Temple and Schur bounds for Cr₃Ni₂ as a 5-site fragment of the square lattice

Sites 1, 2, 5 are Cr³⁺ (s = 3/2); sites 3, 4 are Ni²⁺ (s = 1). H = Σ J Sᵢ·Sⱼ over 5 bonds (model values, cm⁻¹):
J = 16 on 2–5
J = 12 on 1–2, 2–3, 4–5
J = 11 on 1–4
Bound E(S), the lowest energy of total spin S, and find the ground state's spin.

Bounds are rounded outwards (lower ones down, upper ones up), and the squared elements w and the terms of Schur's sum are rounded up. Errors and differences come from the printed numbers.

With S(…) summing spins, H is H₀ = 12 S(1,3,5)·S(2,4) plus V = −S₁·S₄ + 4 S₂·S₅ − 12 S₃·S₄. If S(1,5), S(1,3,5) and S(2,4) have spins a, b and c, H₀ has Kambe's levels ε = −6 b(b+1) − 6 c(c+1) + 6 S(S+1). Piece by piece,
  −S₁·S₄ ≥ −(3/2)×1 = −1.5
  4 S₂·S₅ ≥ −4×(3/2)×(3/2 + 1) = −15
  −12 S₃·S₄ ≥ −12×1×1 = −12
So V ≥ −1.5 − 15 − 12 = −28.5.

By Weyl, a sector's nth level is at least its nth ε − 28.5; ρ is this bound for n = 2. Its first Kambe state has ⟨H⟩ = η ≥ E, where each bond of V adds J × projection factors × the dot product of the groups it joins. V's squared elements w to other states follow from 6j symbols, and only nonzero ones are listed. Temple gives E ≥ η − Σw/(ρ − η) if η < ρ. The Schur complement gives E ≥ L if L < ρ and Σ w/(ε − 28.5 − L) ≤ η − L.

S = 3/2, 24 multiplets: (a, b, c) = (3, 4, 5/2) at ε = −150, (2, 3, 5/2) at −102, (3, 3, 5/2) at −102, (2, 3, 3/2) at −72, …
  η = −150 − 1×(3/8)×(2/5)×(−25/2) + 4×(3/5)×(3/8)×(−25/2) − 12×(1/4)×(2/5)×(−25/2) = −144.375, and ρ = −130.5.
  To (2, 3, 5/2) at −102: w = (−2×1 − 3×4)²×81/2240 = 7.0875
  To (3, 3, 5/2) at −102: w = (−2×1 + 3×4 + 4×12)²×81/8960 < 30.42
  To (2, 3, 3/2) at −72: w = (−1 + 4)²×81/140 < 5.208
  To (3, 3, 3/2) at −72: w = (−1 − 4 + 2×12)²×81/560 < 52.22
  Temple: E ≥ −144.375 − 94.9355/13.875 ≥ −151.22.
  Schur: L = −147.77 works, as 7.0875/17.27 + 30.42/17.27 + 5.208/47.27 + 52.22/47.27 ≤ 0.411 + 1.762 + 0.111 + 1.105 = 3.389 ≤ 3.395.

S = 5/2, 24 multiplets: (a, b, c) = (3, 4, 5/2) at ε = −120, (3, 4, 3/2) at −90, (2, 3, 5/2) at −72, (3, 3, 5/2) at −72, …
  η = −120 − 1×(3/8)×(2/5)×(−10) + 4×(3/5)×(3/8)×(−10) − 12×(1/4)×(2/5)×(−10) = −115.5, and ρ = −118.5.
  To (3, 4, 3/2) at −90: w = (−3×1 − 3×4 − 2×12)²×3/64 < 71.3
  To (2, 3, 5/2) at −72: w = (−2×1 − 3×4)²×3/35 = 16.8
  To (3, 3, 5/2) at −72: w = (−2×1 + 3×4 + 4×12)²×3/140 < 72.09
  To (2, 3, 3/2) at −42: w = (−1 + 4)²×243/560 < 3.906
  To (3, 3, 3/2) at −42: w = (−1 − 4 + 2×12)²×243/2240 < 39.17
  Temple fails, as η ≥ ρ.
  Schur: L = −127.49 works, as 71.3/8.99 + 16.8/26.99 + 72.09/26.99 + 3.906/56.99 + 39.17/56.99 ≤ 7.932 + 0.623 + 2.671 + 0.069 + 0.688 = 11.983 ≤ 11.99.

S = 1/2, 15 multiplets: (a, b, c) = (2, 3, 5/2) at ε = −120, (3, 3, 5/2) at −120, (1, 2, 5/2) at −84, (2, 2, 5/2) at −84, …
  η = −120 − 1×(1/3)×(2/5)×(−10) + 4×(3/5)×(1/3)×(−10) − 12×(1/3)×(2/5)×(−10) = −332/3, between −110.667 and −110.666. The lowest ε is degenerate, so Weyl's E ≥ −148.5 stands.

Diagonalization certifies −146.26392 ≤ E(3/2) ≤ −146.26391. Errors from that upper end, relative to η − E ≈ −144.375 + 146.26391 = 1.88891, with Schur and Ritz keeping the lowest Kambe states exactly:
  Weyl: ≥ −178.5 (1707%)
  Temple: ≥ −151.22 (262%)
  1 state: ≥ −147.77 (80%), ≤ −144.375 (100%)
  3 states: ≥ −146.71 (24%), ≤ −145.26 (53%)
  5 states: ≥ −146.286 (1.2%), ≤ −146.196 (3.6%)
  11 states: ≥ −146.275 (0.59%), ≤ −146.223 (2.2%)
  17 states: ≥ −146.26396 (<0.01%), ≤ −146.26376 (<0.01%)
With the true second level, about −109.80, in place of ρ, Temple's formula would give −144.375 − 94.9355/34.575 ≈ −147.12, an error of 45%.

For other spins Weyl gives E(7/2) ≥ −106.5 from (3, 4, 5/2), E(9/2) ≥ −52.5 from (3, 4, 5/2), E(11/2) ≥ 13.5 from (3, 4, 5/2), and no less for the rest. That leaves S = 1/2 and 3/2 open. With every sector diagonalized, E(3/2) ≤ −146.26391 and any other spin has E ≥ −127.668, so 3/2 is lowest, by at least 18.59591 cm⁻¹.